Adsorbed layer on the checkerboard lattice, with V₁, V₂, V₄ and W

The infinite checkerboard lattice consists of the integer points (x, y) with x + y odd, with metric R² = x² + y². Only symmetries that also keep the grid of points with x and y both even count. Each site has an occupation n = 0 or 1, and H = Σ V nᵢnⱼ + Σ W nᵢnⱼnₖ, counting each pair once, with couplings labelled by symmetry class. The particles model adatoms on the bridge sites of an fcc(100) face, ignoring any lower symmetry of the substrate. W acts on every image of the right triangle (−1,0), (1,0), (0,1) (2 per site).

class | R² | example | pairs per site
1 | 2 | (1,0) to (0,1) | 2
2 | 4 | (−1,0) to (1,0) | 1
4 | 10 | (3,0) to (0,1) | 4

Bound the least energy per site E₀ at each coverage θ from 0 to 1, for (V₁, V₂, V₄, W) = (10, 5, 1, 1), (10, 2, −1, −2), (3, 1, 2, −1), (5, −2, 1, 2), (5, 2, −1, −1), (20, 11, −3, −3), (3, −1, −1, 1), (12, 10, −1, −3), (8, 2, −1, 1) and (5, 1, −1, −2).

With spatial averages θ = ⟨n⟩, P = ⟨nᵢnⱼ⟩ and T = ⟨nᵢnⱼnₖ⟩, the energy per site is E = 2V₁P₁ + V₂P₂ + 4V₄P₄ + 2WT. An inequality that holds in every state of a small cluster can be averaged over all the cluster's symmetry images. That makes it a linear constraint on these moments in any configuration, periodic or not. Below, a, b, c, … are the values on a cluster's sites, in order, and brackets give the classes of their pairs. Coexisting domains of two structures attain the chord between their points (θ, E). Kanamori's method proves a chord to be E₀ by writing E minus the chord as a sum of nonnegative terms.

For (10, 5, 1, 1), E = 20P₁ + 5P₂ + 4P₄ + 2T. A search of periodic cells suggests these structures, with moments (θ, P₁, P₂, P₄, T):
I: the empty lattice; (0, 0, 0, 0, 0); E = 0
II: particles only at (0,1), with periods (2,2), (2,−2) (4-site √2×√2 cell); (1/4, 0, 0, 0, 0); E = 0
III: particles only where x ≡ 1 mod 2 (2-site cell); (1/2, 0, 1/2, 0, 0); E = 5/2
IV: vacancies only at (0,1), with periods (2,2), (2,−2) (4-site √2×√2 cell); (3/4, 1/2, 1/2, 1/2, 1/4); E = 15
V: the full lattice; (1, 1, 1, 1, 1); E = 31

Chord I–II is exact, as E = 20P₁ + 5P₂ + 4P₄ + 2T ≥ 0.
On the square a (0,−1), b (−1,0), c (1,0), d (0,1) [ab, ac, bd, cd in class 1; ad, bc in 2], the integer N = a+b+c+d has ⟨N⟩ = 4θ and ⟨N²⟩ = 4θ + 8P₁ + 4P₂, so (N−1)(N−2) ≥ 0 gives L₁ = 1 − 4θ + 4P₁ + 2P₂ ≥ 0.
Chord II–III is exact, as E − (10θ − 5/2) = (5/2)L₁ + 10P₁ + 4P₄ + 2T ≥ 0.
On (3,0), (0,1) [in class 4], L₂ = ⟨(1−a)(1−b)⟩ = 1 − 2θ + P₄ ≥ 0.
On (1,0), (0,1) [in class 1], L₃ = ⟨(1−a)(1−b)⟩ = 1 − 2θ + P₁ ≥ 0.
On the right triangle a (−1,0), b (1,0), c (0,1) [ac, bc in 1; ab in 2; abc in T], ⟨a(1−b)(1−c) + b(1−a)(1−c)⟩ = 2θ − 2P₁ − 2P₂ + 2T, so L₄ = θ − P₁ − P₂ + T ≥ 0.
On the sites of L₁, N = a+b+c+d has ⟨N⟩ = 4θ and ⟨N²⟩ = 4θ + 8P₁ + 4P₂, so (N−2)(N−3) ≥ 0 gives L₅ = 3 − 8θ + 4P₁ + 2P₂ ≥ 0.
Chord III–IV is exact, as E − (50θ − 45/2) = 4L₂ + 8L₃ + 2L₄ + (7/2)L₅ ≥ 0.
On (−1,0), (1,0) [in class 2], L₆ = ⟨(1−a)(1−b)⟩ = 1 − 2θ + P₂ ≥ 0.
Chord IV–V is exact, as E − (64θ − 33) = 4L₂ + 22L₃ + 2L₄ + 7L₆ ≥ 0.

So at chemical potential μ the ground state has θ = 1/4 for 0 < μ < 10, θ = 1/2 for 10 < μ < 50 and θ = 3/4 for 50 < μ < 64. A linear program at fixed θ also bounds E₀, starting from the range that the one-site moment leaves each term alone (Fréchet's inequalities). The table gives its bound at the θ of II, III and IV as larger clusters are admitted, and the worst gap there, relative to the 5 by which III beats a random arrangement with the same θ, which has E = 15/2.

θ | 1/4 | 1/2 | 3/4 | gap
each term alone (Fréchet) | 0 | 0 | 15 | 50%
plus L on ≤ 3 sites | 0 | 0 | 15 | 50%
plus L on ≤ 4 sites | 0 | 5/2 | 15 | 0

For (10, 2, −1, −2), E = 20P₁ + 2P₂ − 4P₄ − 4T. The candidates are:
I: θ = 0, E = 0
VI: particles only where 3x + y ≡ 1 mod 8 (8-site cell); (1/4, 0, 0, 1/8, 0); E = −1/2
VII: particles only where y ≡ 0 mod 3 (6-site cell); (1/3, 0, 1/6, 1/6, 0); E = −1/3
III: θ = 1/2, E = 1
VIII: vacancies only where y ≡ 0 mod 3 (6-site cell); (2/3, 1/3, 1/2, 1/2, 1/6); E = 5
V: θ = 1, E = 14

On (−1,0), (1,0), (0,1) [ac, bc in class 1; abc in T], ⟨ac(1−b) + bc(1−a)⟩ = 2P₁ − 2T, so L₇ = P₁ − T ≥ 0.
On a (0,−1), b (1,0), c (3,0), d (0,1) [ab, bd in 1; ad, bc in 2; ac, cd in 4], N = a+b−c+d has ⟨N⟩ = 2θ and ⟨N²⟩ = 4θ + 4P₁ − 4P₄, so N(N−1) ≥ 0 gives L₈ = θ + 2P₁ − 2P₄ ≥ 0.
Chord I–VI is exact, as E + 2θ = 4L₇ + 2L₈ + 12P₁ + 2P₂ ≥ 0.
Chord VI–VII is exact, as E − (2θ − 1) = L₁ + 4L₇ + 2L₈ + 8P₁ ≥ 0.
On (1,0), (3,0), (0,1) [ac in 1; ab in 2; bc in 4], (a−b+c)(a−b+c−1) ≥ 0 gives L₉ = θ + P₁ − P₂ − P₄ ≥ 0.
Chord VII–III is exact, as E − (8θ − 3) = 3L₁ + 4L₇ + 4L₉ ≥ 0.
On the sites of L₄, L₁₀ = ⟨(1−a)(1−b)(1−c)⟩ = 1 − 3θ + 2P₁ + P₂ − T ≥ 0.
Chord III–VIII is exact, as E − (24θ − 11) = 4L₃ + L₅ + 4L₉ + 4L₁₀ ≥ 0.
On the sites of L₈, N = a+b−c+d has ⟨N⟩ = 2θ and ⟨N²⟩ = 4θ + 4P₁ − 4P₄, so (N−1)(N−2) ≥ 0 gives L₁₁ = 1 − θ + 2P₁ − 2P₄ ≥ 0.
Chord VIII–V is exact, as E − (27θ − 13) = 8L₃ + 2L₉ + 4L₁₀ + L₁₁ ≥ 0.
So θ = 1/4 for −2 < μ < 2, θ = 1/3 for 2 < μ < 8, θ = 1/2 for 8 < μ < 24 and θ = 2/3 for 24 < μ < 27. At θ = 1/2 the linear program's bound, with Fréchet's inequalities always kept, drops from 1 to 0 without L₉. No other single L matters there.

For (3, 1, 2, −1), E = 6P₁ + P₂ + 8P₄ − 2T. The candidates are:
I: θ = 0, E = 0
II: θ = 1/4, E = 0
III: θ = 1/2, E = 1/2
V: θ = 1, E = 13

Chord I–II is exact, as E = 2L₇ + 4P₁ + P₂ + 8P₄ ≥ 0.
Chord II–III is exact, as E − (2θ − 1/2) = (1/2)L₁ + 2L₇ + 2P₁ + 8P₄ ≥ 0.
Chord III–V is exact, as E − (25θ − 12) = 9L₂ + L₃ + L₉ + 2L₁₀ ≥ 0.
So θ = 1/4 for 0 < μ < 2 and θ = 1/2 for 2 < μ < 25.

For (5, −2, 1, 2), E = 10P₁ − 2P₂ + 4P₄ + 4T. The candidates are:
I: θ = 0, E = 0
III: θ = 1/2, E = −1
IV: θ = 3/4, E = 7
V: θ = 1, E = 16

Chord I–III is exact, as E + 2θ = 2L₄ + 12P₁ + 4P₄ + 2T ≥ 0.
Chord III–IV is exact, as E − (32θ − 17) = 4L₂ + 10L₃ + 4L₄ + L₅ ≥ 0.
Chord IV–V is exact, as E − (36θ − 20) = 4L₂ + 14L₃ + 4L₄ + 2L₆ ≥ 0.
So θ = 1/2 for −2 < μ < 32 and θ = 3/4 for 32 < μ < 36.

For (5, 2, −1, −1), E = 10P₁ + 2P₂ − 4P₄ − 2T. The candidates are:
I: θ = 0, E = 0
VI: θ = 1/4, E = −1/2
VII: θ = 1/3, E = −1/3
IX: particles only where 3x + y ≡ 1, 3 mod 8 (8-site cell); (1/2, 1/8, 1/4, 3/8, 0); E = 1/4
VIII: θ = 2/3, E = 2
V: θ = 1, E = 6

Chord I–VI is exact, as E + 2θ = 2L₇ + 2L₈ + 4P₁ + 2P₂ ≥ 0.
Chord VI–VII is exact, as E − (2θ − 1) = L₁ + 2L₇ + 2L₈ ≥ 0.
On the square a (0,−1), b (−1,0), c (1,0), d (0,1), add these lines, whose means follow the arrows:
  −4(a + b + c + d) → −16θ
  4(ab + ac + bd + cd) → 16P₁
  4(ad + bc) → 8P₂
  −3(abc + abd + acd + bcd) → −12T
Over 2⁴ states the least sum is −4, so L₁₂ = 1 − 4θ + 4P₁ + 2P₂ − 3T ≥ 0.
Chord VII–IX is exact, as E − ((7/2)θ − 3/2) = (5/6)L₁ + (3/2)L₈ + L₉ + (2/3)L₁₂ ≥ 0.
Chord IX–VIII is exact, as E − ((21/2)θ − 5) = (1/2)L₅ + L₉ + 2L₁₀ + (3/2)L₁₁ ≥ 0.
Chord VIII–V is exact, as E − (12θ − 6) = 2L₃ + 2L₁₀ + 2L₁₁ ≥ 0.
So θ = 1/4 for −2 < μ < 2, θ = 1/3 for 2 < μ < 7/2, θ = 1/2 for 7/2 < μ < 21/2 and θ = 2/3 for 21/2 < μ < 12. At θ = 1/2 the linear program's bound drops from 1/4 to 0 without L₉. No other single L matters there.

For (20, 11, −3, −3), E = 40P₁ + 11P₂ − 12P₄ − 6T. The candidates are:
I: θ = 0, E = 0
VI: θ = 1/4, E = −3/2
VII: θ = 1/3, E = −1/6
IX: θ = 1/2, E = 13/4
VIII: θ = 2/3, E = 71/6
X: vacancies only where 3x + y ≡ 1 mod 8 (8-site cell); (3/4, 1/2, 1/2, 5/8, 1/4); E = 33/2
V: θ = 1, E = 33

Chord I–VI is exact, as E + 6θ = 6L₇ + 6L₈ + 22P₁ + 11P₂ ≥ 0.
Chord VI–VII is exact, as E − (16θ − 11/2) = (11/2)L₁ + 6L₇ + 6L₈ ≥ 0.
Chord VII–IX is exact, as E − ((41/2)θ − 7) = 5L₁ + (9/2)L₈ + 3L₉ + 2L₁₂ ≥ 0.
Chord IX–VIII is exact, as E − ((103/2)θ − 45/2) = 4L₅ + 3L₉ + 6L₁₀ + (9/2)L₁₁ ≥ 0.
Chord VIII–X is exact, as E − (56θ − 51/2) = 6L₃ + (5/2)L₅ + 6L₁₀ + 6L₁₁ ≥ 0.
Chord X–V is exact, as E − (66θ − 33) = 16L₃ + 5L₆ + 6L₁₀ + 6L₁₁ ≥ 0.
So θ = 1/4 for −6 < μ < 16, θ = 1/3 for 16 < μ < 41/2, θ = 1/2 for 41/2 < μ < 103/2, θ = 2/3 for 103/2 < μ < 56 and θ = 3/4 for 56 < μ < 66. At θ = 1/2 the linear program's bound drops from 13/4 to 5/2 without L₉. No other single L matters there.

For (3, −1, −1, 1), E = 6P₁ − P₂ − 4P₄ + 2T. The candidates are:
I: θ = 0, E = 0
VII: θ = 1/3, E = −5/6
IX: θ = 1/2, E = −1
VIII: θ = 2/3, E = −1/6
X: θ = 3/4, E = 1/2
V: θ = 1, E = 3

Chord I–VII is exact, as E + (5/2)θ = (3/2)L₈ + L₉ + 2P₁ + 2T ≥ 0.
Chord VII–IX is exact, as E − (−θ − 1/2) = (1/2)L₁ + L₈ + 2L₉ + 2T ≥ 0.
On the sites of L₁₂, add:
  a + b + c + d → 4θ
  −2(ab + ac + bd + cd) → −8P₁
  −2(ad + bc) → −4P₂
  3(abc + abd + acd + bcd) → 12T
Over 2⁴ states the least sum is 0, so L₁₃ = θ − 2P₁ − P₂ + 3T ≥ 0.
Chord IX–VIII is exact, as E − (5θ − 7/2) = (5/6)L₅ + 2L₉ + L₁₁ + (2/3)L₁₃ ≥ 0.
Chord VIII–X is exact, as E − (8θ − 11/2) = (7/2)L₃ + (1/2)L₄ + 2L₁₁ + (1/2)L₁₃ ≥ 0.
Chord X–V is exact, as E − (10θ − 7) = 4L₃ + 2L₄ + L₆ + 2L₁₁ ≥ 0.
So θ = 1/3 for −5/2 < μ < −1, θ = 1/2 for −1 < μ < 5, θ = 2/3 for 5 < μ < 8 and θ = 3/4 for 8 < μ < 10. At θ = 1/2 the linear program's bound drops from −1 to −3/2 without L₉. No other single L matters there.

For (12, 10, −1, −3), E = 24P₁ + 10P₂ − 4P₄ − 6T. The candidates are:
I: θ = 0, E = 0
VI: θ = 1/4, E = −1/2
IX: θ = 1/2, E = 4
X: θ = 3/4, E = 13
V: θ = 1, E = 24

Chord I–VI is exact, as E + 2θ = 6L₇ + 2L₈ + 14P₁ + 10P₂ ≥ 0.
Chord VI–IX is exact, as E − (18θ − 5) = 3L₁ + 2L₈ + 2L₁₂ ≥ 0.
Chord IX–X is exact, as E − (36θ − 14) = 2L₅ + 6L₁₀ + 2L₁₁ ≥ 0.
Chord X–V is exact, as E − (44θ − 20) = 8L₃ + 4L₆ + 6L₁₀ + 2L₁₁ ≥ 0.
So θ = 1/4 for −2 < μ < 18, θ = 1/2 for 18 < μ < 36 and θ = 3/4 for 36 < μ < 44.

For (8, 2, −1, 1), E = 16P₁ + 2P₂ − 4P₄ + 2T. The candidates are:
I: θ = 0, E = 0
VI: θ = 1/4, E = −1/2
VII: θ = 1/3, E = −1/3
III: θ = 1/2, E = 1
VIII: θ = 2/3, E = 14/3
X: θ = 3/4, E = 7
V: θ = 1, E = 16

Chord I–VI is exact, as E + 2θ = 2L₈ + 12P₁ + 2P₂ + 2T ≥ 0.
Chord VI–VII is exact, as E − (2θ − 1) = L₁ + 2L₈ + 8P₁ + 2T ≥ 0.
Chord VII–III is exact, as E − (8θ − 3) = 3L₁ + 4L₉ + 2T ≥ 0.
Chord III–VIII is exact, as E − (22θ − 10) = (10/3)L₅ + 4L₉ + (2/3)L₁₃ ≥ 0.
Chord VIII–X is exact, as E − (28θ − 14) = 8L₃ + (4/3)L₅ + 2L₁₁ + (2/3)L₁₃ ≥ 0.
Chord X–V is exact, as E − (36θ − 20) = 14L₃ + 2L₄ + 4L₆ + 2L₁₁ ≥ 0.
So θ = 1/4 for −2 < μ < 2, θ = 1/3 for 2 < μ < 8, θ = 1/2 for 8 < μ < 22, θ = 2/3 for 22 < μ < 28 and θ = 3/4 for 28 < μ < 36. At θ = 1/2 the linear program's bound drops from 1 to 0 without L₉. No other single L matters there.

For (5, 1, −1, −2), E = 10P₁ + P₂ − 4P₄ − 4T. The candidates are:
I: θ = 0, E = 0
VI: θ = 1/4, E = −1/2
VII: θ = 1/3, E = −1/2
IX: θ = 1/2, E = 0
V: θ = 1, E = 3

Chord I–VI is exact, as E + 2θ = 4L₇ + 2L₈ + 2P₁ + P₂ ≥ 0.
Chord VI–VII is exact, as E + 1/2 = (1/2)L₁ + 4L₇ + 2L₈ ≥ 0.
Chord VII–IX is exact, as E − (3θ − 3/2) = (1/6)L₁ + L₈ + 2L₉ + (4/3)L₁₂ ≥ 0.
Chord IX–V is exact, as E − (6θ − 3) = 2L₉ + L₁₀ + L₁₁ + L₁₂ ≥ 0.
So θ = 1/4 for −2 < μ < 0, θ = 1/3 for 0 < μ < 3 and θ = 1/2 for 3 < μ < 6. At θ = 1/2 the linear program's bound drops from 0 to −1/2 without L₉ and −1/4 without L₁₂. No other single L matters there.

The searches whose results were kept took 0.6 s.